Certified bond orders and spin densities of an eight-site piece of the triangular lattice in the attractive Hubbard model

The sites, with one orbital each, lie on a triangular grid:

   1   2
 3       4   5
   6   7
         8

The eight nearest-neighbour bonds are 1–2, 4–5, 6–7–8, 1–3, 2–4, 3–6 and 4–7. The Hamiltonian is H = −t Σ hᵢⱼ + U Σ nᵢ↑nᵢ↓, where hᵢⱼ = Σσ (c†ᵢσ cⱼσ + h.c.) hops along a bond. Here t = 1 and U = −2, so energies are in units of t.

Consider the lowest state of this finite lattice model with seven electrons and total spin S = Sᶻ = 1/2, or the equal mixture if there are several. We bound its expectation values of 12 local operators X, such as h₁₂, Sᶻ₅, n₅↑n₅↓ and S₁·S₂. A bond's order is ⟨hᵢⱼ⟩/2.

Bounds are rounded outwards (lower ones down, upper ones up). Ratios and percentages come from the printed numbers.

The one-electron levels are ±2.194, ±1.295, ±1.194 and ±0.295, so seven free electrons leave an open shell, with one in the orbital at −0.295. Site by site, the frontier orbital is (0.26, 0.34, −0.26, −0.16, −0.54, −0.34, 0.16, 0.54) at −0.295. A Lanczos vector of spin 1/2 over 3920 determinants shows that the lowest doublet has ⟨H⟩ ≤ −13.1847, against −12.7260 for the best determinant found, a correlation energy of 0.4587. So that doublet's ⟨X⟩ lies between the least and greatest values over all moments that obey its ceiling on ⟨H⟩, make ⟨A†B⟩ a positive semidefinite matrix, and have ⟨A†Z⟩ = 0 for Z = Σnᵢ − 7 and the total Sᶻ − 1/2 and S⁺. They are also invariant under the symmetry (1↔3, 2↔6, 4↔7, 5↔8). A and B run over 1, cᵢσ, nᵢ, nᵢ↑nᵢ↓, cᵢ↑cᵢ↓ and the spins Sᵢ and the families below, together with adjoints, spin-rotated images and i ↔ j.

level | added | moments | ⟨H⟩ ≥ | room under the ceiling | room/correlation energy | seconds for all X
1 | nᵢ↓cᵢ↑ on the 8 sites | 296 | −13.5506 | 0.3659 | 80% | 2.1
2 | c†ⱼ↓cᵢ↑cᵢ↓ on the 8 bonds | 586 | −13.4645 | 0.2798 | 61% | 6.7
3 | nᵢcⱼ↑ on the 8 bonds; c†ᵢσ cⱼσ′ and cᵢσ cⱼσ′ on the 8 bonds | 1442 | −13.3328 | 0.1481 | 32% | 51
4 | stationarity conditions, ⟨[H, A†B]⟩ = 0, true of any eigenstate, for A and B of the form cᵢ↑ or nᵢ↓cᵢ↑ | 1502 | −13.3279 | 0.1432 | 31% | 65

Each end of each interval on ⟨X⟩ has its own verified certificate.

X | free electrons | level 1 | level 2 | level 3 | level 4 | symmetry-averaged trial state
h₁₂ | 1.376 | [0.66, 1.69] | [0.76, 1.63] | [0.909, 1.556] | [1.030, 1.450] | 1.308
h₁₃ | 1.208 | [0.32, 1.72] | [0.50, 1.67] | [0.686, 1.558] | [0.833, 1.400] | 1.137
h₂₄ | 1.060 | [0.44, 1.46] | [0.56, 1.41] | [0.687, 1.311] | [0.814, 1.168] | 1.004
h₄₅ | 1.376 | [0.73, 1.71] | [0.80, 1.65] | [0.958, 1.565] | [1.085, 1.442] | 1.304
h₄₇ | 0.826 | [0.08, 1.41] | [0.19, 1.34] | [0.373, 1.207] | [0.548, 1.000] | 0.781
h₁₂ − h₄₇ | 0.550 | [−0.35, 1.26] | [−0.26, 1.11] | [−0.057, 0.936] | [0.166, 0.751] | 0.527
Sᶻ₄ | 0.013 | [−0.08, 0.19] | [−0.07, 0.17] | [−0.032, 0.128] | [0.018, 0.079] | 0.045
Sᶻ₅ | 0.147 | [−0.06, 0.23] | [−0.04, 0.21] | [0.001, 0.179] | [0.045, 0.134] | 0.099
n₄↑n₄↓ | 0.237 | [0.11, 0.55] | [0.13, 0.52] | [0.181, 0.465] | [0.241, 0.379] | 0.322
n₅↑n₅↓ | 0.103 | [0.00, 0.54] | [0.02, 0.48] | [0.049, 0.372] | [0.084, 0.304] | 0.152
S₁·S₂ | −0.175 | [−0.31, 0.31] | [−0.30, 0.30] | [−0.201, −0.012] | [−0.164, −0.047] | −0.114
S₄·S₇ | −0.064 | [−0.43, 0.43] | [−0.40, 0.40] | [−0.171, 0.070] | [−0.144, 0.048] | −0.045

Level 4 proves that ⟨h₁₂⟩ > ⟨h₄₇⟩ and that the interaction raises ⟨S₁·S₂⟩. No level proves that the interaction raises ⟨n₅↑n₅↓⟩, as in the trial state. Subtracting level 4's intervals of h₁₂ and h₄₇ would give [0.030, 0.902], 1.49 times as wide as bounding the difference itself. Stationarity narrows the intervals by 20% for S₄·S₇ up to 62% for Sᶻ₄.

A worse trial state raises the ceiling. At level 3 the interval for h₄₇ then grows like this:

ceiling raised by | room | interval | width/√room
0 | 0.1481 | [0.373, 1.207] | 2.2
0.1 | 0.2481 | [0.238, 1.312] | 2.2
0.4 | 0.5481 | [−0.062, 1.519] | 2.1
2 | 2.1481 | [−0.971, 1.942] | 2.0

From the first row to the third, the width goes as the room to the power 0.49, near the ½ expected if the least energy at fixed ⟨X⟩ is quadratic in ⟨X⟩.